A one-dimensional cluster A₂B₂ with contact forces

The real line holds two bosons A of mass 1 and two bosons B of mass 2. H = Σpᵢ²/2mᵢ + Σgᵢⱼδ(xᵢ − xⱼ) over six pairs (ħ = 1), where g(AA) = −1, g(AB) = −1 and g(BB) = −4. Is A₂B₂ stable, and where is the bottom E of its spectrum?

Decimal bounds, including those on the margin of stability, are rounded outwards (lower ones down, upper ones up). Percentages come from the printed bounds.

A pair of reduced mass μ has the cusp exp(−κ|x|), with κ = −μg: κ(AA) = 1 × 1/2 = 1/2, κ(AB) = 1 × 2/3 = 2/3 and κ(BB) = 4 × 1 = 4. So A₂ is bound at −½ × 1/2 × 1 = −1/4, AB is bound at −½ × 2/3 × 1 = −1/3 and B₂ is bound at −½ × 4 × 4 = −8.

Hall–Post: the internal kinetic energy is the sum of the pairs' relative ones with weights (mᵢ + mⱼ)/6, and each weight divides that pair's energy. That gives E ≥ −(1/4)/(1/3) − 4 × (1/3)/(1/2) − 8/(2/3) = −185/12 ≥ −15.4167.

Barta: E is at least the least Hψ/ψ of any positive ψ. The product ψ of the six cusps cancels every δ, and decays in each gap at the rate a = Σκ of the pairs spanning it. With vᵢ = −∂ᵢ ln ψ/mᵢ, the four orderings up to reflection have
ordering | a | v | Hψ/ψ = −Σ½mv² | probability
AABB | 11/6, 8/3, 16/3 | −11/6, −5/6, −4/3, 8/3 | −121/72 − 25/72 − 16/9 − 64/9 = −131/12 | 0.4544
ABAB | 11/6, 35/6, 16/3 | −11/6, −2, 1/2, 8/3 | −121/72 − 4 − 1/8 − 64/9 = −155/12 | 0.2077
ABBA | 11/6, 35/6, 11/6 | −11/6, −2, 2, 11/6 | −121/72 − 4 − 4 − 121/72 = −409/36 | 0.3022
BAAB | 16/3, 35/6, 16/3 | −8/3, −1/2, 1/2, 8/3 | −64/9 − 1/8 − 1/8 − 64/9 = −521/36 | 0.0357
The least value, in BAAB, proves E ≥ −521/36 ≥ −14.4723. The probabilities go as 1/Πa, halved for ABBA and BAAB with no separate mirror image, and averaging with their unrounded values gives E ≤ −11.5933.

The v need not be a gradient. Squaring ∂ᵢ + mᵢvᵢ proves E ≥ −max Σ½mv² whenever the separation speeds of two neighbours, before and after their exchange, add up to at least −2g: 2 for AA, 2 for AB and 8 for BB. The optimum rounds to this, with v reversed and negated in mirror images.
ordering | v | Σ½mv²
AABB | −2, −1, −1.25, 2.75 | 11.625
ABAB | −1.91, −1.8, 0.45, 2.54 | 11.6169
ABBA | −1.91, −2, 2, 1.91 | 11.6481
BAAB | −2.39, −0.5, 0.5, 2.39 | 11.6742
In AABB, for instance, AA has 2 × 1 = 2, AB has −0.25 + 2.25 = 2 with ABAB and BB has 2 × 4 = 8. Hence E ≥ −11.6742.

For an upper bound, let the rate in a gap depend freely on the two groups that it separates: a = 1.9 for A–AB₂, 5.3 for B–A₂B, 2.9 for A₂–B₂ and 5.8 for AB–AB.
ordering | probability | v | Σ½mv² | contacts Σga
AABB | 0.4373 | −1.9, −1, −1.2, 2.65 | 10.77 | −1.9 − 2.9 − 21.2 = −26
ABAB | 0.2186 | −1.9, −1.95, 0.5, 2.65 | 12.76 | −1.9 − 5.8 − 5.3 = −13
ABBA | 0.3049 | −1.9, −1.95, 1.95, 1.9 | 11.22 | −1.9 − 23.2 − 1.9 = −27
BAAB | 0.0392 | −2.65, −0.5, 0.5, 2.65 | 14.30 | −5.3 − 5.8 − 5.3 = −16.4
The unrounded entries give E ≤ −11.6098, and sums of 3, 8 and 24 such functions, with identical particles told apart and then symmetrized, give −11.6150, −11.6192 and −11.6202 (1.1 s).

Against E ≤ −11.6202, relative gaps are 33% for Hall–Post, 25% for Barta and 0.11% for the unrounded v, whose bound is −11.6325 (10 ms). Uncertified, the optimum's multipliers (and the trial state) give probability 0.421 (0.431) to AABB, 0.305 (0.305) to ABBA and 0.229 (0.222) to ABAB, the trial state's three likeliest orderings, while ⟨δ⟩ is 1.08 (1.08) for AA, 1.43 (1.43) for AB and 4.11 (4.11) for BB.

The same bound on the fragments gives thresholds of at least −9.3509 for A + AB₂, −33/4 for A₂ + B₂, at least −1.2223 for B + A₂B and −2/3 for AB + AB. So A₂B₂ is stable, by at least 2.2693, or about 20% of |E|.